Two-electron density-matrix bounds for the naphthalene radical anion (C₁₀H₈⁻), (9e, 9o)

The model geometry is planar D2h, with these bond lengths in Å: C1–C2, C6–C7 1.38; C1–C10, C2–C3, C5–C6, C7–C8 1.40; C3–C4, C4–C5, C8–C9, C9–C10 1.41; C4–C9 1.43; C1–H1, C2–H2, C6–H5, C7–H6 1.09; C3–H3, C5–H4, C8–H7, C10–H8 1.09. Angles: C2–C3–C4 121°, H3–C3–C4 119°, H2–C2–C3 120°. H is the Coulomb Hamiltonian of 9 electrons in the 9 natural orbitals of a ²B₁g CASSCF/6-31G solution, with 30 inner orbitals (9 ag, 6 b₃g, 7 b₁u, 7 b₂u, 1 b₃u) kept full. This finite model is defined by its integrals in double precision, and its lower bounds say nothing about the continuum.

Orbitals (D2h labels; main atomic weights):
1 (b₂g): π(C–C); C3/C5/C8/C10 2p 65%, C4/C9 2p 24%
2 (b₁g): π(C–C); C1/C2/C6/C7 2p 74%, C3/C5/C8/C10 2p 26%
3 (b₃u): π(C1–C2, C6–C7); C1/C2/C6/C7 2p 83%, C4/C9 2p 15%
4 (au): π(C–C); C3/C5/C8/C10 2p 72%, C1/C2/C6/C7 2p 27%
5 (b₁g): π*(C–C); C3/C5/C8/C10 2p 72%, C1/C2/C6/C7 2p 25%
6 (b₂g): π*(C–C); C1/C2/C6/C7 2p 75%, C4/C9 2p 23%
7 (b₃u): π*(C–C); C3/C5/C8/C10 2p 63%, C4/C9 2p 25%
8 (au): π*(C–C); C1/C2/C6/C7 2p 72%, C3/C5/C8/C10 2p 27%
9 (b₂g): π*(C–C); C4/C9 2p 47%, C3/C5/C8/C10 2p 33%

The determinant Φ with occupations |222210000⟩ and unpaired spins up lies at −383.1451 hartree. E is H's lowest doublet eigenvalue, in millihartree (mEh) from there, and −E will be called the correlation energy. How closely does each positivity condition bound E, and what does it forbid?

Energy bounds are rounded outwards (lower ones down, upper ones up). The gaps and percentages that follow come from the printed numbers, and are rounded down where marked ≥.

⟨H⟩ is linear in the one- and two-electron density matrices (the moments), so its minimum under conditions that every state obeys is a lower bound, here certified in interval arithmetic. The minimizing moments are called the optimum. With annihilators a, occupations n = a†a and their total N, ⟨B†B⟩ ≥ 0 for any linear combination B of monomials aa (D), a†a† (Q) or a†a (G). For aaa (T1) or a†aa (T2), the three-electron terms cancel in ⟨B†B + BB†⟩ ≥ 0. With S_z = S = 1/2, the sum rules are ⟨X(N↑ − 5)⟩ = ⟨X(N↓ − 4)⟩ = ⟨XS₊⟩ = 0 for X = 1 or a†a. They fix 10 ↑↑, 20 ↑↓ and 6 ↓↓ electron pairs, and 6, 20 and 10 hole pairs. The 1,263 distinct moments fill blocks of these sizes.
operators | Ag | B₁g | B₂g | B₃g | Au | B₁u | B₂u | B₃u
D, Q, ΔS_z = 0 | 21 | 0 | 0 | 20 | 0 | 20 | 20 | 0
D, Q, ΔS_z = ±1 | 6 | 0 | 0 | 10 | 0 | 10 | 10 | 0
G, ΔS_z = 0 | 42 | 0 | 0 | 40 | 0 | 40 | 40 | 0
G, ΔS_z = ±1 | 21 | 0 | 0 | 20 | 0 | 20 | 20 | 0
T1, ΔS_z = ±1/2 | 0 | 82 | 78 | 0 | 82 | 0 | 0 | 82
T1, ΔS_z = ±3/2 | 0 | 22 | 18 | 0 | 22 | 0 | 0 | 22
T2, ΔS_z = ±1/2 | 0 | 264 | 261 | 0 | 264 | 0 | 0 | 264
T2, ΔS_z = ±3/2 | 0 | 82 | 78 | 0 | 82 | 0 | 0 | 82

H couples Φ by V = 45 mEh to a function with occupations |222101100⟩ that lies Δ = 430 above it, so those two alone reach about Δ/2 − √(V² + Δ²/4) = −4.7. Full CI (2,200 ²B₁g functions) gives a state Ψ with the leading weights |222210000⟩ 0.865, |222101100⟩ 0.012, |122120100⟩ 0.011, |211211010⟩ 0.011, |221121000⟩ 0.0085, |221201010⟩ 0.0080 and occupations 1.956, 1.956, 1.933, 1.918, 0.993, 0.090, 0.072, 0.059, 0.022. Another doublet lies only about 56 mEh higher, so an optimum may resemble a mixture of states more than Ψ. Ψ proves E ≤ −89.171 and is numerically exact, so a lower bound's gap to that is its own slack. Among cheaper upper bounds, CISD (116 functions) gives −80.3, CISDT (534 functions) gives −84.6 and CISDTQ (1,287 functions) gives −88.85, with excitations counted by orbital occupations.

In the ladder, Pauli caps each spin orbital at one electron. An eigenvalue is the least value of a condition's mean square over B with coefficients of norm 1, and the last column has those below −10⁻⁵ of the next two conditions, at each optimum.
conditions | E ≥ | gap | gap over −E | seconds | eigenvalues
D | −3488 | 3398.829 | 3812% | 1.5 | Q −3.5, G −16
D+Pauli | −2700 | 2610.829 | 2928% | 1.6 | Q −1.0, G −6.4
DQ | −866 | 776.829 | 871% | 1.4 | G −2.8, T1 −0.49
DG | −131.5 | 42.329 | 47% | 1.8 | Q −0.043, T1 −0.045
DQG | −119.7 | 30.529 | 34% | 2.0 | T1 −0.025, T2 −0.036
DQG+T1 | −100.75 | 11.579 | 13% | 4.5 | T2 −0.0092
DQG+T2 | −91.061 | 1.890 | 2.1% | 34 | T1 −0.00037
DQG+T1+T2 | −91.036 | 1.865 | 2.1% | 44 | –

D alone lets orbital 3 [π(C1–C2, C6–C7)] hold 4.40 electrons, and Pauli closes 23% of the D gap.

The D+Pauli optimum violates Q, for example on orbitals 2 [π(C–C)] and 3 [π(C1–C2, C6–C7)]. For B = a†₂↓a†₃↓, B†B = (1−n₂↓)(1−n₃↓) = 1 − n₂↓ − n₃↓ + n₂↓n₃↓ has the mean 0.001 in Ψ, but −0.865 in that optimum. In all, Q closes 70% of the D+Pauli gap. Imposing this inequality alone gains next to nothing. All of Q on these 2 orbitals gives E ≥ −2441, or 14% of the gain from Q.

The DQ optimum violates G, for example on orbitals 5, 7 [π*(C–C)]. For B = a†₇↑a₅↑, B†B = n₅↑(1−n₇↑) = n₅↑ − n₅↑n₇↑ has the mean 0.925 in Ψ, but −0.616 in that optimum. In all, G closes 96% of the DQ gap. Imposing this inequality alone gains next to nothing. All of G on these 2 orbitals gives E ≥ −864, or 0.3% of the gain from G.

The DG optimum violates Q, for example on orbitals 3 [π(C1–C2, C6–C7)], 4 [π(C–C)] and 5, 6 [π*(C–C)]. Take B₁ = a†₃↓a†₆↑ and B₂ = a†₄↑a†₅↓.
rounded mean of | Ψ | DG
B₁†B₁ = (1−n₃↓)(1−n₆↑) = 1 − n₃↓ − n₆↑ + n₃↓n₆↑ | 0.022 | 0.001
B₂†B₂ = (1−n₄↑)(1−n₅↓) = 1 − n₄↑ − n₅↓ + n₄↑n₅↓ | 0.021 | −0.002
B₁†B₂ = a₆↑a₃↓a†₄↑a†₅↓ = a†₄↑a†₅↓a₆↑a₃↓ | −0.004 | −0.014
The last column's −0.002 for B₂ is already impossible, and the cross term makes it worse. For B = B₁ + B₂, ⟨B†B⟩ = 0.001 − 0.002 − 2×0.014 = −0.029, against 0.035 in Ψ. In all, Q closes 28% of the DG gap. Imposing this 2×2 block alone gives E ≥ −131.3, or 1.7% of the gain from Q. All of Q on these 4 orbitals gives E ≥ −131.2, or 2.5% of that gain.

The DQG optimum violates T1, for example on orbitals 1, 4 [π(C–C)] and 5, 7 [π*(C–C)]. Take B₁ = a₄↓a₁↓a₁↑ and B₂ = a₇↑a₅↓a₁↓ (braces are anticommutators).
rounded mean of | Ψ | DQG
{B₁†, B₁} = n₁↑n₁↓n₄↓ + (1−n₁↑)(1−n₁↓)(1−n₄↓) = 1 − n₁↑ − n₁↓ − n₄↓ + n₁↑n₁↓ + n₁↑n₄↓ + n₁↓n₄↓ | 0.925 | 0.916
{B₂†, B₂} = n₁↓n₅↓n₇↑ + (1−n₁↓)(1−n₅↓)(1−n₇↑) | 0.016 | −0.002
{B₁†, B₂} = −[n₁↓ + (1−n₁↓)]a†₁↑a†₄↓a₇↑a₅↓ = −a†₁↑a†₄↓a₇↑a₅↓ | −0.079 | −0.080
The last column's −0.002 for B₂ is already impossible, and the cross term makes it worse. For B = B₁ + 7B₂, ⟨B†B + BB†⟩ = 0.916 − 49×0.002 − 14×0.080 = −0.302, against 0.603 in Ψ. In all, T1 closes 62% of the DQG gap. Imposing this 2×2 block alone gains next to nothing. All of T1 on these 4 orbitals gives E ≥ −119.4, or 1.6% of the gain from T1.

The DQG optimum violates T2, for example on orbitals 1, 4 [π(C–C)] and 6 [π*(C–C)]. For B = a†₄↓a₆↑a₁↑, {B†, B} = n₁↑(1−n₄↓)n₆↑ + (1−n₁↑)n₄↓(1−n₆↑) = n₄↓ − n₁↑n₄↓ + n₁↑n₆↑ − n₄↓n₆↑ has the mean 0.010 in Ψ, but −0.009 in that optimum. In all, T2 closes 94% of the DQG gap. Imposing this inequality alone gains next to nothing. All of T2 on these 3 orbitals gives E ≥ −119.5, or 0.7% of the gain from T2.

T2 closes 84% of the DQG+T1 gap. Its eigenvalue −0.0092 at that optimum belongs to B = 0.36 a†₃↓a₆↓a₄↑ − 0.27 a†₅↑a₈↑a₄↑ − 0.23 a†₁↓a₇↑a₄↓ − 0.21 a†₃↓a₆↑a₄↓ − 0.21 a†₄↓a₇↑a₁↓ + …

The optima's moments, here and above, are uncertified. In this selection, n with no arrow counts both spins, and S is an orbital's spin.
rounded mean of | Ψ | DQG+T1+T2 | DQG+T1 | DQG | DQ
n₁ | 1.956 | 1.953 | 1.945 | 1.934 | 1.320
n₂ | 1.956 | 1.954 | 1.950 | 1.940 | 1.025
n₃ | 1.933 | 1.929 | 1.917 | 1.913 | 1.001
n₄ | 1.918 | 1.912 | 1.894 | 1.877 | 0.996
n₅ | 0.993 | 0.991 | 0.980 | 0.965 | 1.005
n₆ | 0.090 | 0.098 | 0.135 | 0.150 | 0.995
n₇ | 0.072 | 0.078 | 0.089 | 0.106 | 0.990
n₈ | 0.059 | 0.062 | 0.066 | 0.078 | 0.996
n₉ | 0.022 | 0.023 | 0.024 | 0.037 | 0.672
a†₆↑a†₆↓a₃↓a₃↑ | −0.084 | −0.086 | −0.091 | −0.089 | −0.401
a†₇↑a†₇↓a₄↓a₄↑ | −0.076 | −0.076 | −0.074 | −0.077 | −0.008
a†₈↑a†₈↓a₃↓a₃↑ | −0.054 | −0.053 | −0.052 | −0.054 | −0.152
S₄·S₆ | −0.017 | −0.018 | −0.021 | −0.034 | −0.040
S₆·S₈ | −0.014 | −0.014 | −0.011 | −0.012 | 0.166

So −91.036 ≤ E ≤ −89.171. CISD provably holds at least 80.3/119.7 ≥ 67.0% of the correlation energy by DQG, and 80.3/91.036 ≥ 88.2% by DQG+T1+T2.